Anisotropic two-mode Rabi model: which of two sectors lies lower

A doublet (σz = ±1, σ₊ = σ₋† = |↑⟩⟨↓|) couples to untruncated oscillators a and b. In units of a's quantum,
H = a†a + 0.5b†b + 0.25σz + 0.6(abσ₊ + a†b†σ₋) + 0.2(a†b†σ₊ + abσ₋).
E₁ is the lowest energy among the states that H connects to |0,0,↓⟩ (no quanta in a, none in b), and E₂ the same for |0,0,↑⟩. Enclose E₂ − E₁.

Bounds are rounded outwards (lower ones down, upper ones up), and pivots are rounded down. Gaps come from the printed numbers.

First sector. abσ₊ annihilates |0,0,↓⟩, and a†b†σ₊ and a†b†σ₋ alternately generate |0,0,↓⟩, |1,1,↑⟩, |2,2,↓⟩, |3,3,↑⟩, |4,4,↓⟩, …. In this chain d(n) = ⟨n|H|n⟩ and β(n) = ⟨n−1|H|n⟩², counting sites from 0.
|2j,2j,↓⟩: d(2j) = 2j + 0.5(2j) − 0.25 = 3j − 0.25, β(2j) = 0.36(2j)².
|2j+1,2j+1,↑⟩: d(2j+1) = (2j+1) + 0.5(2j+1) + 0.25 = 3j + 1.75, β(2j+1) = 0.04(2j+1)².
Thus d = −0.25, 1.75, 2.75, 4.75, 5.75, 7.75, 8.75, 10.75, … and β = 0, 0.04, 1.44, 0.36, 5.76, 1, 12.96, 1.96, ….

Second sector. abσ₋ annihilates |0,0,↑⟩, and a†b†σ₋ and a†b†σ₊ alternately generate |0,0,↑⟩, |1,1,↓⟩, |2,2,↑⟩, |3,3,↓⟩, |4,4,↑⟩, ….
|2j,2j,↑⟩: d(2j) = 2j + 0.5(2j) + 0.25 = 3j + 0.25, β(2j) = 0.04(2j)².
|2j+1,2j+1,↓⟩: d(2j+1) = (2j+1) + 0.5(2j+1) − 0.25 = 3j + 1.25, β(2j+1) = 0.36(2j+1)².
Thus d = 0.25, 1.25, 3.25, 4.25, 6.25, 7.25, 9.25, 10.25, … and β = 0, 0.36, 0.16, 3.24, 0.64, 9, 1.44, 17.64, ….

In the first sector, ψ = (20, −3, 1) has Σψ² = 410 and Σdψ² = −100 + 15.75 + 2.75 = −81.5, and the links subtract 2(60√0.04 + 3√1.44) ≥ 31.2, so ⟨H⟩ ≤ (−81.5 − 31.2)/410 ≤ −0.274. For any weight q > 0, a link can lower the energy by at most qψ(n)² + (β/q)ψ(n−1)², by a completed square. So H ≥ diag R, with R(n) = d(n) − q(n) − β(n+1)/q(n+1) and q(0) = 0. In the second sector, q(2j) = 2j and q(2j+1) = 2j+1 give
R(2j) = 3j + 0.25 − 2j − 0.36(2j+1) = 0.28j − 0.11,
R(2j+1) = 3j + 1.25 − (2j+1) − 0.04(2j+2) = 0.92j + 0.17.
Beyond site 3, R(n) ≥ R(4) = 0.45 ≥ x = −0.044, so there the pivots of H − x, eliminated inwards by p(n) = d(n) − x − β(n+1)/p(n+1), are at least q(n). From q(4) = 4, rounding down:
p(3): 4.294 − 0.64/4 → 4.134
p(2): 3.294 − 3.24/4.134 → 2.51
p(1): 1.294 − 0.16/2.51 → 1.23
p(0): 0.294 − 0.36/1.23 → 0.001
All are positive, so E₂ ≥ −0.044 > −0.274 ≥ E₁.

Conversely, for E₂, ψ = (20, −10, 2, −1) has Σψ² = 505 and Σdψ² = 100 + 125 + 13 + 4.25 = 242.25, and the links subtract 2(200√0.36 + 20√0.16 + 2√3.24) ≥ 263.2, so ⟨H⟩ ≤ (242.25 − 263.2)/505 ≤ −0.041. For E₁, q(2j) = 2j and q(2j+1) = 2j+1 give
R(2j) = 3j − 0.25 − 2j − 0.04(2j+1) = 0.92j − 0.29,
R(2j+1) = 3j + 1.75 − (2j+1) − 0.36(2j+2) = 0.28j + 0.03.
Beyond site 3, R(n) ≥ R(5) = 0.59 ≥ x = −0.278, and from q(4) = 4:
p(3): 5.028 − 5.76/4 → 3.588
p(2): 3.028 − 0.36/3.588 → 2.927
p(1): 2.028 − 1.44/2.927 → 1.536
p(0): 0.028 − 0.04/1.536 → 0.001
Hence 0.23 ≤ E₂ − E₁ ≤ −0.041 + 0.278 = 0.237.

With more digits, and the two gaps' sum relative to the splitting of about 0.233:
last site kept | E₁ | E₂ | both gaps/splitting | decided | time
1 | [−0.281, −0.269] | [−0.047, −0.031] | 0.12 | yes | 7 ms
2 | [−0.27614, −0.27580] | [−0.0446, −0.0400] | 0.021 | yes | 7 ms
3 | [−0.276078, −0.275997] | [−0.04290, −0.04275] | 9.9e-4 | yes | 7 ms
4 | [−0.2760463, −0.2760442] | [−0.042877, −0.042839] | 1.7e-4 | yes | 7 ms
5 | [−0.27604595, −0.27604547] | [−0.04286278, −0.04286182] | 6.2e-6 | yes | 9 ms
So 0.2331826 ≤ E₂ − E₁ ≤ 0.2331842 from the last row, against 0.5 without the coupling. The last row's upper states have ⟨a†a⟩ ≈ 0.0224, ⟨b†b⟩ ≈ 0.0224 and ⟨σz⟩ ≈ −0.967, against ⟨a†a⟩ ≈ 0.204, ⟨b†b⟩ ≈ 0.204 and ⟨σz⟩ ≈ 0.616 (uncertified).

With the couplings scaled by λ:
λ | E₂ − E₁
0.25 | [0.479, 0.480]
0.5 | [0.421, 0.422]
0.75 | [0.335, 0.336]
1 | [0.233, 0.234]
1.25 | [0.121, 0.122]
1.5 | [0.0122, 0.0123]